Moment hierarchy for the spin-1/2 Heisenberg model on a 1/2-depleted face-centred cubic lattice, J = (1, 1, 1, 1)

Spins 1/2 sit on an infinite face-centred cubic lattice with 1/2 of its sites removed. Its 3D cell has four sites (A1, A2, B1, B2), and B1(−1,0,0) is B1 shifted by (−1,0,0) cells. Each cell's 13 bonds form four symmetry classes:
class 1, J₁ = 1: A1–B1, A1–B1(−1,0,0), A1–B2(0,−1,−1), A1–B2(1,−1,−1), A2–B1, A2–B1(−1,0,0), A2–B2, A2–B2(1,0,0) (making sheets)
class 2, J₂ = 1: B1–B1(1,0,0), B2–B2(1,0,0) (making chains)
class 3, J₃ = 1: A1–A1(1,0,0), A2–A2(1,0,0) (making chains)
class 4, J₄ = 1: A1–A2(0,−1,0) (making dimers)
H = Σ J Sᵢ·Sⱼ counts each bond once, with ħ = 1. Bound the ground-state energy per site, e.

Bounds and proved ranges are rounded outwards (lower ends down, upper ends up), and a tiny safety margin can shift even round values. Gaps and percentages come from the printed numbers.

Let c₁, c₂, c₃, c₄ be the means of ⟨S·S⟩ over each class. Then e = 2c₁ + 0.5 c₂ + 0.5 c₃ + 0.25 c₄. Squares give a first bound. Their four-spin terms cancel by S×S = iS, and an unbonded pair is given its extreme S·S.
Let S be A1's spin, and L₁ the sum over B1, B1(−1,0,0), B2(0,−1,−1), B2(1,−1,−1), L₃ the sum over A1(1,0,0), A1(−1,0,0) and L₄ the spin of A2(0,−1,0). For U = −3.38 S − 0.47 L₁ − 0.42 L₃ − 0.5 L₄ + iS×(0.93 L₁ + 0.84 L₃ + L₄) and V = 1.69 + S·(0.93 L₁ + 0.84 L₃ + L₄),
  0 ≤ U†·U + V² = 11.4244 + 10.8683 S·L₁ + 9.9456 S·L₃ + 11.52 S·L₄ + 0.869575 L₁² + 1.5666 L₁·L₃ + 1.865 L₁·L₄ + 0.7056 L₃² + 1.68 L₃·L₄ + L₄².
On average S·L₁ = 4c₁, S·L₃ = 2c₃, S·L₄ = c₄, L₁² ≤ 5 + 4c₂, L₁·L₃ ≤ 1 + 4c₁, L₁·L₄ ≤ 1, L₃² ≤ 2, L₃·L₄ ≤ 0.5 and L₄² = 0.75, so 49.7396 c₁ + 3.4783 c₂ + 19.8912 c₃ + 11.52 c₄ ≥ −22.205075.
Let S be B1's spin, and L₁ the sum over A1, A1(1,0,0), A2, A2(1,0,0) and L₂ the sum over B1(1,0,0), B1(−1,0,0). For U = −2.79 S − 0.44 L₁ − 0.5 L₂ + iS×(0.87 L₁ + L₂) and V = 1.4 + S·(0.87 L₁ + L₂),
  0 ≤ U†·U + V² = 7.798075 + 8.2233 S·L₁ + 9.17 S·L₂ + 0.761275 L₁² + 1.745 L₁·L₂ + L₂².
On average S·L₁ = 4c₁, S·L₂ = 2c₂, L₁² ≤ 5 + 4c₃, L₁·L₂ ≤ 1 + 4c₁ and L₂² ≤ 2, so 39.8732 c₁ + 18.34 c₂ + 3.0451 c₃ ≥ −15.34945.
Multiplying by 0.02165 and 0.02316 and adding gives e ≥ −0.83624 + R, with the remainder R = −0.00033 c₁ − 0.00006 c₂ − 0.00117 c₃ + 0.0006 c₄ (rounded away from zero). Since c₁ ≤ 1/4, c₂ ≤ 1/4, c₃ ≤ 1/4 and c₄ ≥ −3/4, R ≥ −0.00084. So e ≥ −0.8371.

Any state bounds e from above. These repeat a unit along the given cell vectors, perhaps with commuting or disjoint gates on top, so that interval arithmetic can evaluate them on the infinite lattice.
optimized unit | repeated by | e ≤
24 unentangled spins | (3,0,0) (0,1,1) (0,1,−1) | −0.4375 + 10⁻⁶
24 spins with 78 commuting gates exp(−iθSᶻSᶻ), one a bond, in local axes | (3,0,0) (0,1,1) (0,1,−1) | −0.5648
two 12-site clusters | (3,0,0) (0,1,1) (0,1,−1) | −0.5265
two 12-site clusters joined by six 4-site gates | (3,0,0) (0,1,1) (0,1,−1) | −0.5627

The matrix ⟨P†Q⟩ over any list of operators is positive semidefinite in every state. A ground state averaged over symmetries keeps its energy, so entries can be equated under translations and 8 point operations, and many vanish or coincide by spin symmetries and time reversal. Optimizing over the remaining entries, or moments, is a semidefinite program, whose dual certificate is verified in interval arithmetic. Lists are centred on A1 and B1, with 1 included, and reach is the sum of an operator's sites' distances from the centre, in bonds. For example, with A1, B1, A1(1,0,0) as sites 0 to 2, the matrix's real part, summed over components, includes
P \ Q | S₀ | S₁ | S₂ | iS₀×S₁ | iS₀×S₂
S₀ | 3/4 | c₁ | c₃ | −c₁ | −c₃
S₁ | c₁ | 3/4 | c₁ | c₁ | 0
S₂ | c₃ | c₁ | 3/4 | 0 | c₃
iS₀×S₁ | −c₁ | c₁ | 0 | 3/8 − (1/2)c₁ | (1/2)c₁
iS₀×S₂ | −c₃ | 0 | c₃ | (1/2)c₁ | 3/8 − (1/2)c₃

rung | operators added (how many at each centre) | moments | e ≥ | relative gap to −0.5648 | uncertified c₁, c₂, c₃, c₄ | seconds
1 | Sᵢ to reach 1 (8+7) | 13 | −1.3126 | 132% | −0.38, −0.37, −0.37, −0.75 | <0.1
2 | Sᵢ to reach 2 (26+23) | 53 | −1.3126 | 132% | −0.38, −0.38, −0.38, −0.75 | <0.1
3 | Sᵢ·Sⱼ on bonds to reach 4 (57+48) | 274 | −0.9015 | 60% | −0.25, −0.25, −0.25, −0.61 | <0.1
4 | Sᵢ×Sⱼ on bonds to reach 3 (39+34) | 531 | −0.7034 | 25% | −0.20, −0.24, −0.18, −0.36 | 0.2
5 | rank-2 SᵢSⱼ on bonds to reach 3 (39+34) | 531 | −0.7034 | 25% | −0.20, −0.24, −0.18, −0.36 | 0.2
6 | products of spins two steps apart to reach 2 (99+75) | 1350 | −0.6791 | 20% | −0.19, −0.25, −0.18, −0.35 | 1
7 | three-spin products to reach 2 (84+60) | 1350 | −0.6681 | 18% | −0.19, −0.24, −0.18, −0.35 | 1
8 | Sᵢ to reach 3 (62+57); Sᵢ·Sⱼ on bonds to reach 6 (147+136); three-spin products to reach 3 (212+172) | 4381 | −0.6540 | 16% | −0.18, −0.23, −0.18, −0.34 | 23
Rank 2 is the symmetric traceless part of the tensor product, and pairs two steps apart get all three products. Three-spin products live on connected triples, as Sᵢ(Sⱼ·Sₖ) and Sᵢ·(Sⱼ×Sₖ). The levels of a two-arm star require c₁ + c₄ ≥ −1, but rungs 1 and 2 have −1.13 and −1.13. Rung 3 has −0.86.

Starting from rung 7's −0.6681, each group of operators is either dropped or extended by one shell, and the extensions' gains were used to choose rung 8:
operators | e ≥ if dropped | next reach (how many) | moments | e ≥ if extended
Sᵢ | −0.6796 | 3 (62+57) | 1924 | −0.6640
Sᵢ·Sⱼ on bonds | −0.6702 | 5 (113+102) | 2058 | −0.6651
Sᵢ×Sⱼ on bonds | −0.6792 | 4 (57+48) | 1750 | −0.6673
rank-2 SᵢSⱼ on bonds | −0.6681 | 4 (57+48) | 1750 | −0.6681
products of spins two steps apart | −0.6814 | 3 (195+171) | 2545 | −0.6647
three-spin products | −0.6791 | 3 (212+172) | 2061 | −0.6571
Dropping products of spins two steps apart costs most, 0.0133 or 13% of that rung's gap. Of the extensions that were run, that of three-spin products gains most, 0.011 or 11% of that rung's gap. Adding Sᵢ·Sⱼ on bonds gained 0.4111 at first, but only 0.0021 of that is lost by dropping them now.

Rung 8 raises the −0.8371 worked out above to −0.6540, with a separate certificate that isn't printed. So −0.6540 ≤ e ≤ −0.5648, which is 0.1273 to 0.2165 below the unentangled state's −0.4375. Diagonalizing 16 sites with periods (2,1,0) (2,0,1) (0,1,1) gives an uncertified −0.6364. Minimizing and maximizing a mean under rung 7 and e ≤ −0.5648 bounds it too.
symmetry-averaged mean | rung 8, uncertified | best trial state | proved range
c₁ | −0.183 | −0.160 | −0.343 to −0.016
c₂ | −0.226 | −0.176 | −0.470 to 0.200
c₃ | −0.181 | −0.149 | not run
c₄ | −0.342 | −0.325 | −0.671 to 0.170
S·S on A1–A2(1,−1,0) (2 steps) | 0.115 | not run | −0.280 to 0.247
S·S on A1–A2 (2 steps) | 0.172 | not run | ≥ −0.312
S·S on A1–B2 (3 steps) | −0.108 | not run | −0.319 to 0.238
S·S on A1–B1(1,−1,0) (3 steps) | −0.184 | not run | not run
S·S on A1–B1(0,0,1) (4 steps) | 0.113 | not run | not run

At other values of J₃, rung 7 and a state with commuting gates, its repeating unit and angles chosen afresh for each row, give these bounds, beside the rung's uncertified means:
J₃ | e ≥ | e ≤ | relative gap | c₁ | c₂ | c₃ | c₄ | S·S on A1–A2(1,−1,0)
0.25 | −0.6478 | −0.5481 | 18% | −0.29 | −0.01 | 0.06 | −0.29 | −0.04
0.5 | −0.6445 | −0.5478 | 18% | −0.26 | −0.08 | −0.01 | −0.32 | 0.01
0.75 | −0.6507 | −0.5471 | 19% | −0.23 | −0.16 | −0.09 | −0.34 | 0.07
1.25 | −0.6960 | −0.5844 | 19% | −0.15 | −0.30 | −0.26 | −0.33 | 0.15
1.5 | −0.7320 | −0.6055 | 21% | −0.12 | −0.34 | −0.31 | −0.31 | 0.17
2 | −0.8188 | −0.6519 | 26% | −0.09 | −0.39 | −0.37 | −0.27 | 0.17